An electron in a layer with an electric field: Temple and Lehmann bounds

In effective atomic units, H = −½ d²/dz² + 0.1z acts in the 1D continuum region 0 < z < 4, with ψ = 0 on both walls. The electric force is 0.1, towards the left wall. Enclose E, the lowest level.

Bounds, including intermediate ones, are rounded outwards (lower ones down, upper ones up). Gaps and percentages come from the printed numbers.

If E < ρ ≤ E₂, the second level, then (H − E)(H − ρ) ≥ 0. That gives Temple's E ≥ ⟨H⟩ − variance/(ρ − ⟨H⟩) whenever ⟨H⟩ < ρ. Since 0.1z ≥ 0, and the second level without it is at least 1.233, E₂ ≥ 1.233. Rounding down, take ρ = 1.23.

Put z = 4x and write ψ = f(x). On 0 < x < 1,
  Hf = [−5f″ + 64x f]/160.
The measure is dx, and f needs f(0) = 0 and f(1) = 0. The first three basis functions are
  f₁ = x − x²,  Hf₁ = 1/16 + (2/5)x² − (2/5)x³
  f₂ = x² − x³,  Hf₂ = −1/16 + (3/16)x + (2/5)x³ − (2/5)x⁴
  f₃ = x³ − x⁴,  Hf₃ = −(3/16)x + (3/8)x² + (2/5)x⁴ − (2/5)x⁵
i, j | ⟨fᵢ, fⱼ⟩ | ⟨fᵢ, Hfⱼ⟩ | ⟨Hfᵢ, Hfⱼ⟩
1, 1 | 1/30 | 41/2400 | 6449/672000
1, 2 | 1/60 | 101/11200 | 313/53760
2, 2 | 1/105 | 11/1680 | 2839/403200
1, 3 | 1/105 | 37/6720 | 3767/806400
2, 3 | 1/168 | 19/4032 | 12851/2016000
3, 3 | 1/252 | 191/50400 | 75359/11088000

Alone, f₁ has ⟨H⟩ = 41/80 ≈ 0.5125 and variance 0.02525. Subtracting 0.02525/0.7175 ≈ 0.0352 gives E ≥ 0.4773.
The 2×2 secular equation 44800ε² − 90720ε + 34471 = 0 has roots 0.50682 and 1.5182 (rounded up), so E ≤ 0.50682. Lehmann's vector, which maximizes the Temple bound, is near
  f = 4f₁ − f₂ = 4x − 5x² + x³,
  Hf = 5/16 − (3/16)x + (8/5)x² − 2x³ + (2/5)x⁴,
with ⟨H⟩ = 349/688 ≈ 0.5073 and variance 0.02108. Subtracting 0.02108/0.7227 ≈ 0.0292 gives E ≥ 0.4781.
The 3×3 secular equation 384000ε³ − 2078400ε² + 2922160ε − 993133 = 0 has roots 0.50325, 1.5134 and 3.3959 (rounded up), so E ≤ 0.50325. Lehmann's vector is near
  f = 6f₁ + 5f₂ − 6f₃ = 6x − x² − 11x³ + 6x⁴,
  Hf = 1/16 + (33/16)x + (3/20)x² − (2/5)x³ − (22/5)x⁴ + (12/5)x⁵,
with ⟨H⟩ = 6527/12920 ≈ 0.505186 and variance 0.002707. Subtracting 0.002707/0.7248 ≈ 0.003735 gives E ≥ 0.50145.

More polynomials close the gap, which is given relative to Δ = E₂ − E ≈ 0.933:
functions | Ritz upper | Temple with Ritz's vector | Lehmann lower | gap/Δ | seconds
1 | 0.513 | 0.477 | 0.477 | 0.039 | 0.002
2 | 0.507 | 0.476 | 0.478 | 0.031 | 0.002
3 | 0.5033 | 0.4976 | 0.5015 | 0.0019 | 0.004
4 | 0.502827 | 0.502767 | 0.502799 | 3.0e-5 | 0.004
6 | 0.50282566 | 0.50282470 | 0.50282525 | 4.4e-7 | 0.006
8 | 0.50282564149 | 0.50282563890 | 0.50282564055 | 1.0e-9 | 0.01

The lower bound that each floor gives, with three functions (the last is min Hψ/ψ for a polynomial with one node):
floor | ρ | Lehmann
potential's minimum | 1.233 | 0.50160
local energy | 1.435 | 0.50273
At ρ = 1.23, raising the lower bound from 0.5015 to 0.50282564055 closes 74% of the 3-function gap.

Local-energy bounds on the same level as the outer wall moves:
outer wall's z | lower | upper
2.8 | 0.76809 | 0.76810
3.6 | 0.55709 | 0.55710
4 | 0.50282 | 0.50283
5.2 | 0.42670 | 0.42671